A two-electron InAs quantum dot in a magnetic field

Two electrons move in a continuous plane with ħω₀ = 10 meV of parabolic confinement and a perpendicular field of 0.5 T. InAs is modelled by one band with m* = 0.023, dielectric constant 15.2 and |g*| = 15, taking 1 hartree = 27211.4 meV and μ_B = 0.057884 meV/T as exact. Is the ground state a singlet or a triplet?

Bounds on ε, on energies and on the fields at which levels change order are rounded outwards (lower ones down, upper ones up). Percentages come from the printed bounds.

In meV, ½ħω_c = 0.057884 × 0.5/0.023 = 1.258348, ħω = √(10² + 1.258348²) = 10.07886, and the effective hartree is 27211.4 × 0.023/15.2² = 2.708891. So the relative motion is p² + r²/4 + λ/r with λ = √(2.708891/10.07886) = 0.5184299. If λ/r raises its lowest level of angular momentum m by ε, the energy is 10.07886(2 + m + ε) − 1.258348m, less 15 × 0.057884 × 0.5 = 0.434130 for the triplets of odd m. Only m ≥ 0 can win.

In the free state, Bazley gives ε ≥ min(λ/⟨r⟩, 2), and first order ε ≤ λ⟨r⟩/(2m + 1). The tangent 1/r ≥ 3/2a − r²/2a³ leaves an oscillator.
m | ⟨r⟩ | Bazley | a | tangent | first order
0 | √(π/2) | 0.413 | 1.5 | 0.5184 + 1(√0.6928 − 1), so 0.350 | 0.650
1 | (3/2)√(π/2) | 0.275 | 2.1 | 0.37031 + 2(√0.88804 − 1), so 0.255 | 0.325
2 | (15/8)√(π/2) | 0.220 | 2.5 | 0.3111 + 3(√0.9336 − 1), so 0.209 | 0.244

Now let f be that state times n powers of r. Rayleigh–Ritz gives upper bounds, and the inner projection λ/r ≥ λ|g⟩⟨g|r|g⟩⁻¹⟨g|, on the functions g = (free Hamiltonian − energy)f, gives lower ones.
m | at λ = 0 | simple bounds | n = 8
0 | 20.158 | [24.320, 26.709] | [25.91460, 25.91461]
1 | 28.544 | [31.315, 31.820] | [31.73352, 31.73353]
2 | 37.799 | [40.016, 40.258] | [40.22498, 40.22499]
The tangent at a = 2.9 puts m = 3 above 48.021 even with the Zeeman term, and rises by about 8.6 for each further m. So the ground state is the m = 0 singlet, with the m = 1 triplet 5.81891 to 5.81893 meV higher. The simple bounds already decide among the listed m.

The first five m have these energies at other fields, where a higher m may lie lower.
B (T) | ħω | λ | m = 0 | m = 1 | m = 2 | m = 3 | m = 4
0 | √(100 + 0²) = 10.00 | 0.5205 | [25.731, 25.732] | [33.176, 33.177] | [42.416, 42.417] | [52.023, 52.024] | [61.774, 61.775]
0.125 | √(100 + 0.31459²) = 10.005 | 0.5203 | [25.743, 25.744] | [32.769, 32.770] | [41.807, 41.808] | [50.996, 50.997] | [60.546, 60.547]
0.25 | √(100 + 0.6292²) = 10.02 | 0.5200 | [25.777, 25.778] | [32.392, 32.393] | [41.239, 41.240] | [50.019, 50.020] | [59.378, 59.379]
0.75 | √(100 + 1.8875²) = 10.177 | 0.5159 | [26.141, 26.142] | [31.196, 31.197] | [39.369, 39.370] | [46.610, 46.611] | [55.299, 55.300]
1 | √(100 + 2.5167²) = 10.312 | 0.5125 | [26.454, 26.455] | [30.777, 30.778] | [38.668, 38.669] | [45.196, 45.197] | [53.606, 53.607]
1.5 | √(100 + 3.775²) = 10.69 | 0.5034 | [27.326, 27.327] | [30.275, 30.276] | [37.704, 37.705] | [42.909, 42.910] | [50.868, 50.869]

These selected pairs of levels provably change order:
m | n | between (T) | width/upper end | time
0 and 1 | 2 | 2.724 and 2.781 | 2.0% | 0.31 s
0 and 1 | 3 | 2.7372 and 2.7413 | 0.15% | 0.30 s
0 and 1 | 4 | 2.73797 and 2.73833 | 0.013% | 0.29 s
0 and 1 | 6 | 2.73802 and 2.73803 | 0.00037% | 0.29 s